Two-electron density-matrix bounds for triplet GaAl at 4.2 Å, (6e, 8o)

The bond is stretched from 2.46 to 4.2 Å. H is the Coulomb Hamiltonian of 6 electrons in the 8 natural orbitals of a ³A₂ CASSCF/cc-pVDZ solution, with 19 inner orbitals (10 a₁, 1 a₂, 4 b₁, 4 b₂) kept full. This finite model is defined by its integrals in double precision, and its lower bounds say nothing about the continuum.

Orbitals (C2v labels; main atomic weights):
1 (a₁): Ga 4sσ
2 (a₁): Al 3sσ
3 (b₂): Ga 4pπ
4 (b₁): Al 3pπ
5 (a₁): σ; Al 3p 81%, Ga 4p 12%
6 (b₂): Al 3pπ
7 (b₁): Ga 4pπ
8 (a₁): σ*; Ga 4p 81%, Al 3p 12%

The determinant Φ with occupations |22110000⟩ and unpaired spins up lies at −2165.0588 hartree. E is H's lowest triplet eigenvalue, in millihartree (mEh) from there, and −E will be called the correlation energy. How closely does each positivity condition bound E, and what does it forbid?

Energy bounds are rounded outwards (lower ones down, upper ones up). The gaps and percentages that follow come from the printed numbers, and are rounded down where marked ≥.

⟨H⟩ is linear in the one- and two-electron density matrices (the moments), so its minimum under conditions that every state obeys is a lower bound, here certified in interval arithmetic. The minimizing moments are called the optimum. With annihilators a, occupations n = a†a and their total N, ⟨B†B⟩ ≥ 0 for any linear combination B of monomials aa (D), a†a† (Q) or a†a (G). For aaa (T1) or a†aa (T2), the three-electron terms cancel in ⟨B†B + BB†⟩ ≥ 0. With S_z = S = 1, the sum rules are ⟨X(N↑ − 4)⟩ = ⟨X(N↓ − 2)⟩ = ⟨XS₊⟩ = 0 for X = 1 or a†a. They fix 6 ↑↑, 8 ↑↓ and 1 ↓↓ electron pairs, and 6, 24 and 15 hole pairs. The 876 distinct moments fill blocks of these sizes.
operators | A₁ | A₂ | B₁ | B₂
D, Q, ΔS_z = 0 | 24 | 8 | 16 | 16
D, Q, ΔS_z = ±1 | 8 | 4 | 8 | 8
G, ΔS_z = 0 | 48 | 16 | 32 | 32
G, ΔS_z = ±1 | 24 | 8 | 16 | 16
T1, ΔS_z = ±1/2 | 64 | 48 | 56 | 56
T1, ΔS_z = ±3/2 | 12 | 16 | 14 | 14
T2, ΔS_z = ±1/2 | 224 | 144 | 184 | 184
T2, ΔS_z = ±3/2 | 64 | 48 | 56 | 56

H couples Φ by V = 78 mEh to a function with occupations |20110200⟩ that lies Δ = 497 above it, so those two alone reach about Δ/2 − √(V² + Δ²/4) = −12. Full CI (384 ³A₂ functions) gives a state Ψ with the leading weights |22110000⟩ 0.919, |20110200⟩ 0.019, |02110020⟩ 0.015, |20112000⟩ 0.015, |02110002⟩ 0.011, |02111001⟩ 0.0043 and occupations 1.928, 1.911, 1.000, 1.000, 0.047, 0.043, 0.036, 0.036. Ψ proves E ≤ −48.4583 and is numerically exact, so a lower bound's gap to that is its own slack. Among cheaper upper bounds, CISD (85 functions) gives −46.60, CISDT (227 functions) gives −46.74 and CISDTQ (349 functions) gives −48.4579, with excitations counted by orbital occupations.

In the ladder, Pauli caps each spin orbital at one electron. An eigenvalue is the least value of a condition's mean square over B with coefficients of norm 1, and the last column has those below −10⁻⁵ of the next two conditions, at each optimum.
conditions | E ≥ | gap | gap over −E | seconds | eigenvalues
D | −1680 | 1631.5417 | 3367% | 0.3 | Q −2.0, G −6.4
D+Pauli | −1199 | 1150.5417 | 2374% | 0.3 | Q −0.99, G −3.4
DQ | −705 | 656.5417 | 1355% | 0.4 | G −1.8, T1 −0.50
DG | −55.74 | 7.2817 | 15% | 0.6 | Q −0.022, T1 −0.046
DQG | −51.21 | 2.7517 | 5.7% | 0.6 | T1 −0.011, T2 −0.021
DQG+T1 | −49.476 | 1.0177 | 2.1% | 1.0 | T2 −0.0081
DQG+T2 | −48.4947 | 0.0364 | 0.075% | 6.8 | –
DQG+T1+T2 | −48.4947 | 0.0364 | 0.075% | 7.0 | –

D alone lets orbital 2 [Al 3sσ] hold 2.93 electrons, and Pauli closes 29% of the D gap.

The D+Pauli optimum violates Q, for example on orbital 1 [Ga 4sσ]. For B = a†₁↑a†₁↓, B†B = (1−n₁↑)(1−n₁↓) = 1 − n₁↑ − n₁↓ + n₁↑n₁↓ has the mean 0.034 in Ψ, but −0.787 in that optimum. In all, Q closes 43% of the D+Pauli gap. Imposing this inequality alone gives E ≥ −1063, or 28% of the gain from Q.

The DQ optimum violates G, for example on orbitals 3 [Ga 4pπ] and 6 [Al 3pπ]. For B = a†₃↑a₆↑, B†B = (1−n₃↑)n₆↑ = n₆↑ − n₃↑n₆↑ has the rounded mean 0.000 in Ψ, but −1.000 in that optimum. In all, G closes 99.6% of the DQ gap. Imposing this inequality alone gives E ≥ −697, or 1.2% of the gain from G. All of G on these 2 orbitals gives E ≥ −692, or 2.0% of that gain.

The DG optimum violates Q, for example on orbitals 3 [Ga 4pπ], 4, 6 [Al 3pπ] and 7 [Ga 4pπ]. Take B₁ = a†₆↑a†₇↑ and B₂ = a†₃↑a†₄↑.
rounded mean of | Ψ | DG
B₁†B₁ = (1−n₆↑)(1−n₇↑) = 1 − n₆↑ − n₇↑ + n₆↑n₇↑ | 0.961 | 0.937
B₂†B₂ = (1−n₃↑)(1−n₄↑) = 1 − n₃↑ − n₄↑ + n₃↑n₄↑ | 0.000 | −0.005
B₁†B₂ = a₇↑a₆↑a†₃↑a†₄↑ = a†₃↑a†₄↑a₇↑a₆↑ | 0.018 | 0.121
The last column's −0.005 for B₂ is already impossible, and the cross term makes it worse. For B = B₁ − 5B₂, ⟨B†B⟩ = 0.937 − 25×0.005 − 10×0.121 = −0.398, against 0.781 in Ψ. In all, Q closes 62% of the DG gap. Imposing this 2×2 block alone gives E ≥ −55.61, or 2.9% of the gain from Q. All of Q on these 4 orbitals gives E ≥ −55.61, or 2.9% of that gain.

The DQG optimum violates T1, for example on orbitals 2 [Al 3sσ], 5 [σ] and 6 [Al 3pπ]. For B = a₆↓a₅↑a₂↑ (braces are anticommutators), {B†, B} = n₂↑n₅↑n₆↓ + (1−n₂↑)(1−n₅↑)(1−n₆↓) = 1 − n₂↑ − n₅↑ − n₆↓ + n₂↑n₅↑ + n₂↑n₆↓ + n₅↑n₆↓ has the mean 0.004 in Ψ, but −0.003 in that optimum. In all, T1 closes 63% of the DQG gap. Imposing this inequality alone gains next to nothing. All of T1 on these 3 orbitals gives E ≥ −51.19, or 1.2% of the gain from T1.

The DQG optimum violates T2, for example on orbitals 1 [Ga 4sσ] and 2 [Al 3sσ]. For B = a†₁↓a₂↑a₁↑, {B†, B} = n₁↑(1−n₁↓)n₂↑ + (1−n₁↑)n₁↓(1−n₂↑) = n₁↓ − n₁↑n₁↓ + n₁↑n₂↑ − n₁↓n₂↑ has the rounded mean 0.000 in Ψ, but −0.005 in that optimum. In all, T2 closes 99% of the DQG gap. Imposing this inequality alone gains next to nothing. All of T2 on these 2 orbitals gains next to nothing.

The DQG+T1 optimum violates T2, for example on orbitals 3 [Ga 4pπ], 4, 6 [Al 3pπ] and 7 [Ga 4pπ]. Take B₁ = a†₄↑a₇↓a₆↑ and B₂ = a†₇↑a₇↓a₃↑.
rounded mean of | Ψ | DQG+T1
{B₁†, B₁} = (1−n₄↑)n₆↑n₇↓ + n₄↑(1−n₆↑)(1−n₇↓) = n₄↑ − n₄↑n₆↑ − n₄↑n₇↓ + n₆↑n₇↓ | 0.9581 | 0.9555
{B₂†, B₂} = n₃↑(1−n₇↑)n₇↓ + (1−n₃↑)n₇↑(1−n₇↓) | 0.0004 | 0.0014
{B₁†, B₂} = −[n₇↓ + (1−n₇↓)]a†₆↑a†₇↑a₄↑a₃↑ = −a†₆↑a†₇↑a₄↑a₃↑ | −0.0176 | −0.0491
In the last column the cross term's size exceeds the Cauchy–Schwarz limit √(0.9555×0.0014) = 0.0366. For B = B₁ + 14B₂, ⟨B†B + BB†⟩ = 0.9555 + 196×0.0014 − 28×0.0491 = −0.1449, against 0.5437 in Ψ. In all, T2 closes 96% of the DQG+T1 gap. Imposing this 2×2 block alone gives E ≥ −49.470, or 0.6% of the gain from T2. All of T2 on these 4 orbitals gives E ≥ −49.457, or 1.9% of that gain.

The optima's moments, here and above, are uncertified. In this selection, n with no arrow counts both spins, and S is an orbital's spin.
rounded mean of | Ψ | DQG+T1+T2 | DQG+T1 | DQG | DQ
n₁ | 1.928 | 1.928 | 1.926 | 1.923 | 0.996
n₂ | 1.911 | 1.911 | 1.908 | 1.899 | 0.995
n₃ | 1.000 | 1.000 | 0.993 | 0.982 | 0.546
n₄ | 1.000 | 1.000 | 0.995 | 0.987 | 0.547
n₅ | 0.047 | 0.047 | 0.054 | 0.063 | 0.698
n₆ | 0.043 | 0.043 | 0.048 | 0.056 | 0.769
n₇ | 0.036 | 0.036 | 0.039 | 0.046 | 0.750
n₈ | 0.036 | 0.036 | 0.038 | 0.045 | 0.700
a†₆↑a†₆↓a₂↓a₂↑ | −0.138 | −0.138 | −0.139 | −0.143 | −0.018
a†₇↑a†₇↓a₁↓a₁↑ | −0.125 | −0.125 | −0.125 | −0.127 | 0.019
a†₅↑a†₅↓a₂↓a₂↑ | −0.123 | −0.123 | −0.122 | −0.125 | 0.099
S₃·S₄ | 0.248 | 0.248 | 0.244 | 0.237 | 0.000
S₅·S₈ | −0.006 | −0.006 | −0.006 | −0.006 | 0.214

So −48.4947 ≤ E ≤ −48.4583. CISD provably holds at least 46.60/51.21 ≥ 90.9% of the correlation energy by DQG, and 46.60/48.4947 ≥ 96.0% by DQG+T1+T2.